14 spins with all-to-all anisotropic exchange: bounds from sums of squares

14 spins ½ in a fully symmetric state have ferromagnetic couplings along x and antiferromagnetic ones along y, in a field (0, 0, 8). On the 15 states of S = 7, with [S_x, S_y] = iS_z,
H = −S_x² + S_y² − 8 S_z.
Bound the lowest eigenvalue E.

Bounds are rounded outwards (lower ones down, upper ones up). Gaps and percentages come from the printed numbers, unless stated otherwise.

A coherent state along the unit vector n has ⟨S_x²⟩ = 45.5 n_x² + 3.5, so ⟨H⟩ = −45.5 n_x² + 45.5 n_y² − 56 n_z. At n = (√0.6156, 0, 0.62), E ≤ −62.72. At the unrounded minimum the curvatures of ⟨H⟩/S are 8.077 and 26.00, so harmonic fluctuations would lower its −62.731 by (√26.00 − √8.077)²/4, to −64.005 (uncertified). With m the projection on the unrounded best n, the states m = 6 and 5 lie 17.0 and 32.2 above m = 7, and |⟨7|H|5⟩| ≈ 6.58. Mixing m ≥ 5 gives E ≤ −64.033, m ≥ 3 gives E ≤ −64.278 and m ≥ −1 gives E ≤ −64.476.

Berezin–Lieb. H is an integral over coherent-state projectors, which resolve the identity, of a function found by S_x → 8 n_x and S_x² → 8·8.5 n_x² − 4. So E is at least that function's minimum on the sphere. The function is −68 n_x² + 68 n_y² − 64 n_z. Adding 68 (n² − 1) and completing squares, E ≥ −68 − 32²/68 ≥ −83.06.

Real squares. Adding 1 times the Casimir S_x² + S_y² + S_z² = 56 gives H + 56 = 2 S_y² + S_z² − 8 S_z. Completing each square, E ≥ −56 − 4² ≥ −72.00. Equality would need the sharp values S_y = 0 and S_z = 4, against ΔS_x ΔS_y ≥ |⟨S_z⟩|/2 = 2.

Complex squares are positive too, and bring in the commutators:
A = 0.005 S_x + 0.1 iS_y, A†A = 0.000025 S_x² + 0.01 S_y² − 0.0005 S_z,
B = 1.005 S_z − 3.95, B†B = 1.010025 S_z² − 7.9395 S_z + 15.6025.
With 1.005 times the Casimir,
H + 56.28 = 0.005 S_x² + 2.005 S_y² + 1.005 S_z² − 8 S_z = A†A/0.005 + B†B/1.005 + r S_y² − 3.95²/1.005,
where r = 2.005 − 0.1²/0.005 ≈ 0.0050 > 0. So E ≥ −56.28 − 3.95²/1.005 ≥ −71.81.

Diagonalization gives E ≤ −65.12004, which is about 2.39 below the best coherent state's −62.731. Gaps are shares of that 2.39. The ground state's unrounded moments give ⟨A†A/0.005⟩ ≈ 1.6, ⟨B†B/1.005⟩ ≈ 5.1 and ⟨r S_y²⟩ ≈ 0.0050. The harmonic estimate is too high by 47%. The best sums of squares of polynomials of degree d in the spin give these bounds, beside the (uncertified) moments of their dual solutions. Each row has its own certificate, which isn't printed, so d = 1 can beat the rounded squares above.
d | operators | E ≥ | gap | ⟨S_x²⟩ | ⟨S_y²⟩ | ⟨S_z²⟩ | ⟨S_z⟩ | time
1 | 4 | −71.80424 | 280% | 40.44 | 0.10 | 15.47 | 3.93 | 20 ms
2 | 9 | −65.27463 | 6.5% | 26.90 | 1.00 | 28.10 | 4.92 | 50 ms
3 | 16 | −65.12256 | 0.11% | 26.08 | 0.99 | 28.92 | 5.00 | 0.2 s
4 | 25 | −65.12005 | 0.00042% | 26.05 | 0.99 | 28.95 | 5.01 | 0.4 s
exact | – | −65.12005 | – | 26.05 | 0.99 | 28.95 | 5.01 | –

For other spins, with the linear terms multiplied by S/7, the energy, that scale and each method's gap are below. The row S = 7 uses the figures above, and the others unrounded ones.
S | E ≤ | scale | Berezin–Lieb | real squares | d = 1 | d = 2
7/2 | −16.85 | 1.69 | 548% | 172% | 162% | 0.49%
7 | −65.12 | 2.39 | 751% | 288% | 280% | 6.5%
14 | −258.34 | 2.98 | 1212% | 526% | 518% | 22%
28 | −1035.91 | 5.26 | 1355% | 610% | 606% | 14%